Ground state of a quantum graph with three independent loops and one Dirichlet end

The wires are AB, BE, DE of length 2; AC, AD of length 3; BC, CD, EO of length 6. On each, the Hamiltonian is −d²/dx². At an end marked O, ψ = 0. At the vertices A to E, ψ is continuous and its outgoing slopes add up to zero. Bound the lowest level λ₁.

Bounds are rounded outwards (lower ones down, upper ones up), and the tabulated energies are rounded up. Gaps come from the printed bounds.

The total length is 30, and cutting EO would isolate a part from O, so rearrangement onto an interval with one free end gives λ₁ ≥ π²/3600 ≥ 0.00274.

The torsion function w solves −w″ = 1. Its vertex values, named after the vertices, obey Σ(own − neighbour's)/ℓ = Σℓ/2, summed over a vertex's wires, of lengths ℓ:

7A − 3B − 2C − 2D = 24
−3A + 7B − C − 3E = 30
−2A − B + 4C − D = 45
−2A − C + 6D − 3E = 33
−3B − 3D + 7E = 30

So (A, B, C, D, E) = (29539, 28393, 30670, 28279, 24948)/154.

wire | ℓ | w, with x from the first end | maximum | ∫w | ∫w²
AB | 2 | 29539/154 − 419x/154 − x²/2 | 191.8 at A | 12436/33 | 71016.7
AC | 3 | 29539/154 + 304x/77 − x²/2 | 199.16 at C | 589 | 115536.9
AD | 3 | 29539/154 − 27x/22 − x²/2 | 191.8 at A | 565 | 106580.8
BC | 6 | 28393/154 + 153x/28 − x²/2 | 199.3 at x = 153/28 | 1169 | 227715.8
BE | 2 | 28393/154 − 3137x/308 − x²/2 | 184.4 at B | 347 | 60300.7
CD | 6 | 15335/77 + 127x/308 − x²/2 | 199.24 at x = 127/308 | 16329/14 | 226862.8
DE | 2 | 28279/154 − 3023x/308 − x²/2 | 183.6 at D | 346 | 60038.7
EO | 6 | 162 − 24x − x²/2 | 162 at E | 504 | 55468.8

For a positive function, the least value of −w″/w is a lower bound (Barta), so λ₁ ≥ 1/max w ≥ 0.005017. As a trial state, w gives λ₁ ≤ ∫w/∫w² ≈ 5063/923521, at most 0.005483.

A bound on λ₂ comes from the trace of the Green function. Between vertices it is the inverse R of the conductance matrix, and 77R has the lower triangle

A: 617
B: 545 575
C: 578 542 674
D: 533 503 536 575
E: 462 462 462 462 462

Setting ψ = 0 at all vertices lowers no level, and reduces Σ1/λₙ by T = Σℓ(Rᵤᵤ + Rᵤᵥ + Rᵥᵥ)/3 = (3474 + 5607 + 5175 + 10746 + 2998 + 10710 + 2998 + 2772)/231 = 44480/231. It leaves the lowest levels π²/36 and π²/36. So 1/λ₁ ≤ T + 36/π², or λ₁ ≥ 0.005096, and 1/λ₂ ≤ T + 72/π² − 1/0.005483, or λ₂ ≥ 0.0572.

With more digits, the energy of w is 5063.231/923521.2 ≈ 0.0054825, and its variance is 30/923521.2 − 0.0054825² ≈ 2.43×10⁻⁶. Temple's bound is 0.0054825 − 2.43×10⁻⁶/(0.0572 − 0.0054825), so λ₁ ≥ 0.005435, above Barta's 0.005017. Each further step solves −v″ = w and replaces w by v. The table gives its energy and variance, and Temple's bound both with λ₂ ≥ 0.0572 and with λ₂ ≥ 0.146, which an exact count of levels proves.

step | upper | variance | lower, with 0.0572 | with 0.146 | smaller gap/upper | time so far
1 | 0.0054826 | 2.43×10⁻⁶ | 0.005435 | 0.005465 | 0.32% | <1 ms
2 | 0.0054737161 | 1.43×10⁻⁹ | 0.005473688 | 0.005473705 | 0.00020% | 2 ms